# Superexchange as a rigorous lower bound: two C–As σ bonds of the molecule C[As](C)O with its C1–As and As–C3 bonds stretched to 2.65 Å

The molecule C₂H₇AsO (SMILES C[As](C)O, with its heavy atoms numbered from the left), with its C1–As and As–C3 bonds stretched from 1.97 to 2.65 Å. We keep 4 electrons in 4 atom-centred combinations of RHF/def2-SVP orbitals, and freeze the other 56. They are 1 = sp(C1→As), 2 = p(As→C1), 3 = p(As→C3), 4 = sp(C3→As). Only the Coulomb integrals (pp|qq) and the larger exchange integrals (pq|pq) are kept, and the mean field of the others is included in h.

H = Σ h_pq E_pq + ½ Σ (pq|rs) (E_pq E_rs − δ_qr E_ps), where E_pq = a†_p↑ a_q↑ + a†_p↓ a_q↓. It is defined by these rounded integrals, in units of 10 millihartree, with h_pq = h_qp and (pq|rs) = (qp|rs) = (rs|pq). Any others are zero.
h11 = −109, h22 = −116, h33 = −116, h44 = −109, h12 = −12, h13 = −1, h23 = −2, h24 = −1, h34 = −12
(11|11) = 63, (11|22) = 28, (11|33) = 21, (11|44) = 15, (22|22) = 43, (22|33) = 36, (22|44) = 21, (33|33) = 43, (33|44) = 28, (44|44) = 63
(23|23) = 3

Proved bounds are rounded outwards, and the gaps between them come from the printed numbers. Means, estimates and other approximate numbers below are rounded one at a time, so a list of them can miss its exact total in the last digit, and one that shows as zero may just be small. The bounds and gains that are used to compare choices come from unrounded coefficients, so a proof with rounded ones can differ from them. Choices that are combined are tuned again together, so their gains do not simply add.

The aim is to bound the lowest energy E of 4 electrons from below, starting from the limit of weak hopping. Write n_p = E_pp, T_pq = E_pq + E_qp and S_p for the spin in orbital p, with numbers in place of subscripts, as in T12.

## Charges, spins and hops

An exchange integral K = (pq|pq) contributes −2K S_p·S_q − ½ K n_p n_q, and also moves a pair between the occupations (n_p, n_q) = (2, 0) and (0, 2) with the amplitude K. Adding K to the energy of each of those two makes that pair hopping a square. Dropping these squares leaves
H ≥ D − 12 T12 − T13 − 2 T23 − T24 − 12 T34 − 6 S2·S3,
where D depends only on the occupations. It is Σ h_pp n_p, plus (pp|pp) for each doubly occupied orbital, plus ((pp|qq) − ½ K) n_p n_q for each p < q, less K where they hold (2, 0) or (0, 2).

Writing the occupations of orbitals 1 to 4 in a row, D is lowest for 1111, where it is −302.5. If the hops t T_pq between two singly occupied orbitals lead to occupations that are higher by Δ and Δ′, second-order perturbation theory lowers their singlet by J ≈ 2t²/Δ + 2t²/Δ′. That is Anderson's superexchange, which is an estimate and not a bound.

| hop | t | rise in D | estimated J |
| --- | --- | --- | --- |
| T12 | −12 | 22.5 (to 2011), 27.5 (to 0211) | 23.27 |
| T13 | −1 | 29.5 (to 2101), 34.5 (to 0121) | 0.13 |
| T23 | −2 | 5.5 (to 1201), 5.5 (to 1021) | 2.91 |
| T24 | −1 | 34.5 (to 1210), 29.5 (to 1012) | 0.13 |
| T34 | −12 | 27.5 (to 1120), 22.5 (to 1102) | 23.27 |

## A trial state

H is small enough to diagonalize numerically, so we use the ground state to choose the total spin and up to six ways to pair the spins. Start from a spin state Φ with the occupations 1111, creating the electrons in the order of their orbitals. A bracket [pq] means that the spins of p and q are ↑↓ − ↓↑. Then mix in the hops, with amplitudes that are tuned between 0 and twice the estimate −t/Δ, and rounded:
Φ = 5[12][34] + [13][24]
X = 0.39 E12 + 0.34 E21 + 0.05 E31 + 0.06 E23 + 0.06 E32 + 0.05 E24 + 0.34 E34 + 0.39 E43
ψ = (1 + X + X²/2) Φ
Summing exactly over its determinants gives, for the main couplings and hops,
⟨S1·S2⟩ ≈ −0.58, ⟨S2·S3⟩ ≈ 0.05, ⟨S3·S4⟩ ≈ −0.58
⟨T12⟩ ≈ 1.62, ⟨T34⟩ ≈ 1.62
The hops contribute −39.04 to its energy and the rest of H −291.86, both rounded up, so E ≤ −330.90.

## Completing the square on each hop

When orbitals p and q hold two electrons, T_pq connects only their singlet |s⟩ to |20⟩ and |02⟩, each with the amplitude √2. For any α, α′ > 0 take the vectors x = α|20⟩ + √2 t|s⟩ and y = α′|02⟩ + √2 t|s⟩. The nonnegative operator xx†/α + yy†/α′ is then that part of t T_pq, plus α|20⟩⟨20| + α′|02⟩⟨02| + J|s⟩⟨s|. When they hold one or three electrons, T_pq has the eigenvalues ±1, so t T_pq + |t| ≥ 0. Altogether,
t T_pq ≥ −F(n_p, n_q) − J |s⟩⟨s|, with J = 2t²/α + 2t²/α′,
where F(2, 0) = α, F(0, 2) = α′, F = |t| when n_p + n_q is odd, and F = 0 otherwise. On singly occupied orbitals |s⟩⟨s| = ¼ − S_p·S_q.

A larger α gives a smaller J, but it is taken from the energy of the ionic occupations, which mustn't sink below the rest. So α can be about Δ, less |t| for each other hop that the transfer leaves with an odd number of electrons, plus the spin energy that the transfer destroys. Occupations with two transfers limit the sum of two α, and at a fixed sum, Σ t²/α is least with each α in proportion to |t|. These values were tuned numerically, and each J is rounded up. To allow for rounding, the tuning for a proof keeps 1.5 millihartree to spare on all the occupations but those of Φ.

| hop | Σ of the sizes of the other hops at its ends | α | α′ | J |
| --- | --- | --- | --- | --- |
| T12 | 4 | 35 | 35 | 16.46 |
| T13 | 26 | 8.1 | 12 | 0.42 |
| T23 | 26 | 2.8 | 2.8 | 5.72 |
| T24 | 26 | 12 | 8.1 | 0.42 |
| T34 | 4 | 35 | 35 | 16.46 |

Now H is at least D − Σ F plus spin terms. These are −J/4 for each hop whose orbitals are both singly occupied, and the Heisenberg model
16.46 S1·S2 + 0.42 S1·S3 − 0.28 S2·S3 + 0.42 S2·S4 + 16.46 S3·S4

## Bounding the spins

Each S_p·S_q lies between −¾ and ¼, which gives about −25.39. But a spin can't satisfy all its couplings at once, so split the model into clusters and bound each whole. Three spins with the couplings a, b and c have their lowest doublet at −(a + b + c)/4 − ½ √(a² + b² + c² − ab − bc − ca), because adding (a + b + c)/4 leaves an operator whose square is constant on doublets. The formula for three spins also gives the lowest singlet of four spins, with a, b, c = J12 + J34, J13 + J24, J14 + J23 in terms of their couplings. Every level of four spins that isn't a singlet appears among the four states with one spin down.

- 16.46 S1·S2 + 0.42 S1·S3 − 0.28 S2·S3 + 0.42 S2·S4 + 16.46 S3·S4 has a, b, c = 32.92, 0.84, −0.28, so the lowest singlet is near −24.70, the lowest state with one spin down near −8.51 and the state with all spins up near 8.37. It is at least −24.7.

With −J/4 for each hop between lone spins, summed and rounded down, the spin terms in 1111 are at least −24.7 − 9.87 = −34.57.

## Checking the occupations

An empty or doubly occupied orbital has no spin, so it drops out of its clusters, and what is left of each is bounded in the same way, rounding down. What remains is a classical problem: to find the lowest total among the 19 ways to occupy the orbitals. The closest contenders are these.

| occupations | D − D(1111) | Σ F | spin terms, at least | total |
| --- | --- | --- | --- | --- |
| 1111 | 0 | 0 | −34.57 | −34.57 |
| 2011 and one more with the same numbers | 22.5 | 39 | −16.47 | −32.97 |
| 2020 and one more with the same numbers | 39.5 | 72.8 | 0 | −33.3 |
| 2002 | 52.5 | 86.2 | 0 | −33.7 |
| 0220 | 62.5 | 94 | 0 | −31.5 |

The other 12 have totals of at least −27.97. Hence E ≥ −302.5 − 34.57 = −337.07.

The lower bound is at most 6.17 below the upper bound. Evaluating each nonnegative part in ψ shows where that slack lies.

| part | slack |
| --- | --- |
| the squares for T12 | 1.01 |
| the squares for T34 | 1.01 |
| the squares for the weaker hops | 2.56 |
| the squares for pair hopping | 0.12 |
| the bounds on the spin terms | 0.16 |
| occupations whose total isn't the lowest | 1.30 |
| rounding of the total and of the rows above | 0.01 |

## Letting α depend on the other orbitals

A transfer can cost much less once other electrons have moved, and a single α has to respect the cheapest case. The least rise in D for each of the main hops between lone spins, first from 1111 and then from any occupations with one electron at each of its ends, is: T12, 22.5 and 12; T13, 29.5 and 23; T23, 5.5 and −8.5; T24, 29.5 and 23; T34, 22.5 and 12.

The other orbitals' occupations commute with T_pq, so its squares may depend on them. When they differ from those in 1111, use other values β and β′ in place of α and α′. The singlet then costs 2t²/β + 2t²/β′, and any excess over J, rounded up, becomes F(1, 1).

With everything optimized again and nothing rounded, the bound would be about −336.65 without any β. From there, using β for one hop would gain (computed, not proved): T12, 1.41; T13, 0.09; T23, 1.40; T24, 0.09; T34, 1.41. Doing it for all of these would gain 2.17. A hop can help with others though not alone, so start from all of them, and leave out each in turn, smallest gain first, if nine tenths of that total remains. Do it for T23 and T34.

| hop | α | α′ | J | β, β′ and F(1, 1) |
| --- | --- | --- | --- | --- |
| T12 | 33 | 38 | 16.31 | none |
| T13 | 9.1 | 9.1 | 0.44 | none |
| T23 | 11 | 11 | 1.46 | 0.27, 0.32, 53.17 |
| T24 | 9.1 | 9.1 | 0.44 | none |
| T34 | 39 | 34 | 15.86 | 37, 32, 0.93 |

The clusters become
- 16.31 S1·S2 + 0.44 S1·S3 − 4.54 S2·S3 + 0.44 S2·S4 + 15.86 S3·S4 has a, b, c = 32.17, 0.88, −4.54, so the lowest singlet is near −24.29, the lowest state with one spin down near −9.42 and the state with all spins up near 7.13. It is at least −24.29.

With −J/4 for each hop between lone spins, summed and rounded down, the spin terms in 1111 are at least −24.29 − 8.63 = −32.92.

| occupations | D − D(1111) | Σ F | spin terms, at least | total |
| --- | --- | --- | --- | --- |
| 1111 | 0 | 0 | −32.92 | −32.92 |
| 1201 and one more with the same numbers | 5.5 | 37 | 0 | −31.5 |
| 2011 | 22.5 | 37.93 | −15.87 | −31.3 |
| 1102 | 22.5 | 38 | −16.32 | −31.82 |
| 0211 | 27.5 | 42.93 | −15.87 | −31.3 |
| 1120 | 27.5 | 43 | −16.32 | −31.82 |
| 0202 | 39.5 | 70.27 | 0 | −30.77 |
| 2020 | 39.5 | 70.32 | 0 | −30.82 |
| 2110 and one more with the same numbers | 48 | 79.17 | −1.51 | −32.68 |
| 2002 | 52.5 | 83.2 | 0 | −30.7 |

The other 7 have totals of at least −30.7. Hence E ≥ −302.5 − 32.92 = −335.42.

The lower bound is at most 4.52 below the upper bound. Evaluating each nonnegative part in ψ shows where that slack lies.

| part | slack |
| --- | --- |
| the squares for T12 | 0.93 |
| the squares for T34 | 0.79 |
| the squares for the weaker hops | 2.01 |
| the squares for pair hopping | 0.12 |
| the bounds on the spin terms | 0.03 |
| occupations whose total isn't the lowest | 0.64 |

## Result

So −335.42 ≤ E ≤ −330.90 is proved for this Hamiltonian. The window is 4.52 wide (about 45 millihartree). Diagonalizing in floating point gives E ≈ −331.99, which isn't part of the proof.

# The same method for two C–As σ bonds of the molecule C[As](C)O with its C1–As and As–C3 bonds stretched to 3.70 Å

The molecule C₂H₇AsO (SMILES C[As](C)O, with its heavy atoms numbered from the left), with its C1–As and As–C3 bonds stretched from 1.97 to 3.70 Å. We keep 4 electrons in 4 atom-centred combinations of RHF/def2-SVP orbitals, and freeze the other 56. They are 1 = sp(C1→As), 2 = p(As→C1), 3 = p(As→C3), 4 = sp(C3→As). Only the Coulomb integrals (pp|qq) are kept, and the mean field of the others is included in h.

H = Σ h_pq E_pq + ½ Σ (pq|rs) (E_pq E_rs − δ_qr E_ps), where E_pq = a†_p↑ a_q↑ + a†_p↓ a_q↓. It is defined by these rounded integrals, in units of 10 millihartree, with h_pq = h_qp and (pq|rs) = (qp|rs) = (rs|pq). Any others are zero.
h11 = −85, h22 = −100, h33 = −100, h44 = −85, h12 = −4, h23 = −1, h34 = −4
(11|11) = 57, (11|22) = 19, (11|33) = 15, (11|44) = 11, (22|22) = 38, (22|33) = 33, (22|44) = 15, (33|33) = 38, (33|44) = 19, (44|44) = 57

The aim is to bound the lowest energy E of 4 electrons from below, starting from the limit of weak hopping.

## Charges, spins and hops

H = D − 4 T12 − T23 − 4 T34,
where D depends only on the occupations. It is Σ h_pp n_p, plus (pp|pp) for each doubly occupied orbital, plus (pp|qq) n_p n_q for each p < q.

Writing the occupations of orbitals 1 to 4 in a row, D is lowest for 1111, where it is −258.

| hop | t | rise in D | estimated J |
| --- | --- | --- | --- |
| T12 | −4 | 31 (to 2011), 26 (to 0211) | 2.26 |
| T23 | −1 | 5 (to 1201), 5 (to 1021) | 0.80 |
| T34 | −4 | 26 (to 1120), 31 (to 1102) | 2.26 |

## A trial state

H is small enough to diagonalize numerically, so we use the ground state to choose the total spin and up to six ways to pair the spins. Start from a spin state Φ with the occupations 1111, creating the electrons in the order of their orbitals. A bracket [pq] means that the spins of p and q are ↑↓ − ↓↑. Then mix in the hops, with amplitudes that are tuned between 0 and twice the estimate −t/Δ, and rounded:
Φ = [12][34]
X = 0.13 E12 + 0.15 E21 + 0.13 E23 + 0.13 E32 + 0.15 E34 + 0.13 E43
ψ = (1 + X + X²/2) Φ
Summing exactly over its determinants gives, for the main couplings and hops,
⟨S1·S2⟩ ≈ −0.69, ⟨S2·S3⟩ ≈ −0.01, ⟨S3·S4⟩ ≈ −0.69
⟨T12⟩ ≈ 0.96, ⟨T34⟩ ≈ 0.96
The hops contribute −7.93 to its energy and the rest of H −254.39, both rounded up, so E ≤ −262.32.

## Completing the square on each hop

These values were tuned numerically, and each J is rounded up.

| hop | Σ of the sizes of the other hops at its ends | α | α′ | J |
| --- | --- | --- | --- | --- |
| T12 | 1 | 23 | 23 | 2.79 |
| T23 | 8 | 2.8 | 2.8 | 1.43 |
| T34 | 1 | 23 | 23 | 2.79 |

Now H is at least D − Σ F plus spin terms. These are −J/4 for each hop whose orbitals are both singly occupied, and the Heisenberg model
2.79 S1·S2 + 1.43 S2·S3 + 2.79 S3·S4

## Bounding the spins

Each S_p·S_q lies between −¾ and ¼, which gives about −5.26. But a spin can't satisfy all its couplings at once, so split the model into clusters and bound each whole.

- 2.79 S1·S2 + 1.43 S2·S3 + 2.79 S3·S4 has a, b, c = 5.58, 0, 1.43, so the lowest singlet is near −4.26, the lowest state with one spin down near −1.93 and the state with all spins up near 1.75. It is at least −4.27.

With −J/4 for each hop between lone spins, summed and rounded down, the spin terms in 1111 are at least −4.27 − 1.76 = −6.03.

## Checking the occupations

What remains is a classical problem: to find the lowest total among the 19 ways to occupy the orbitals. The closest contenders are these.

| occupations | D − D(1111) | Σ F | spin terms, at least | total |
| --- | --- | --- | --- | --- |
| 1111 | 0 | 0 | −6.03 | −6.03 |
| 1201 and one more with the same numbers | 5 | 10.8 | 0 | −5.8 |
| 1120 and one more with the same numbers | 26 | 24 | −2.8 | −0.8 |
| 2020 and one more with the same numbers | 43 | 48.8 | 0 | −5.8 |

The other 12 have totals of at least 4.2. Hence E ≥ −258 − 6.03 = −264.03.

The lower bound is at most 1.71 below the upper bound.

| part | slack |
| --- | --- |
| the squares for T12 | 0.22 |
| the squares for T23 | 0.25 |
| the squares for T34 | 0.22 |
| the bounds on the spin terms | 0.07 |
| occupations whose total isn't the lowest | 0.96 |
| rounding of the total and of the rows above | −0.01 |

## Letting α depend on the other orbitals

The least rise in D for each of the main hops between lone spins, first from 1111 and then from any occupations with one electron at each of its ends, is: T12, 26 and 12; T23, 5 and −3; T34, 26 and 12.

The other orbitals' occupations commute with T_pq, so its squares may depend on them. When they differ from those in 1111, use other values β and β′ in place of α and α′.

With everything optimized again and nothing rounded, the bound would be about −263.97 without any β. From there, using β for one hop would gain (computed, not proved): T12, 0.92; T23, 0.25; T34, 0.92. Doing it for all of these would gain 0.95. A hop can help with others though not alone, so start from all of them, and leave out each in turn, smallest gain first, if nine tenths of that total remains. Do it for T34.

| hop | α | α′ | J | β, β′ and F(1, 1) |
| --- | --- | --- | --- | --- |
| T12 | 31 | 26 | 2.27 | none |
| T23 | 1.9 | 1.9 | 2.11 | none |
| T34 | 27 | 32 | 2.19 | 14, 19, 1.78 |

The clusters become
- 2.27 S1·S2 + 2.11 S2·S3 + 2.19 S3·S4 has a, b, c = 4.46, 0, 2.11, so the lowest singlet is near −3.57, the lowest state with one spin down near −2.06 and the state with all spins up near 1.64. It is at least −3.58.

With −J/4 for each hop between lone spins, summed and rounded down, the spin terms in 1111 are at least −3.58 − 1.65 = −5.23.

| occupations | D − D(1111) | Σ F | spin terms, at least | total |
| --- | --- | --- | --- | --- |
| 1111 | 0 | 0 | −5.23 | −5.23 |
| 1201 and one more with the same numbers | 5 | 9.9 | 0 | −4.9 |
| 1120 | 26 | 28 | −2.28 | −4.28 |
| 0211 | 26 | 28.78 | −2.2 | −4.98 |
| 1102 | 31 | 33 | −2.28 | −4.28 |
| 2011 | 31 | 33.78 | −2.2 | −4.98 |
| 2020 and one more with the same numbers | 43 | 46.9 | 0 | −3.9 |

The other 10 have totals of at least 21. Hence E ≥ −258 − 5.23 = −263.23.

The lower bound is at most 0.91 below the upper bound.

| part | slack |
| --- | --- |
| the squares for T12 | 0.06 |
| the squares for T23 | 0.39 |
| the squares for T34 | 0.09 |
| the bounds on the spin terms | 0.19 |
| occupations whose total isn't the lowest | 0.18 |

## Result

So −263.23 ≤ E ≤ −262.32 is proved for this Hamiltonian. The window is 0.91 wide (about 9.1 millihartree). Diagonalizing in floating point gives E ≈ −262.35, which isn't part of the proof.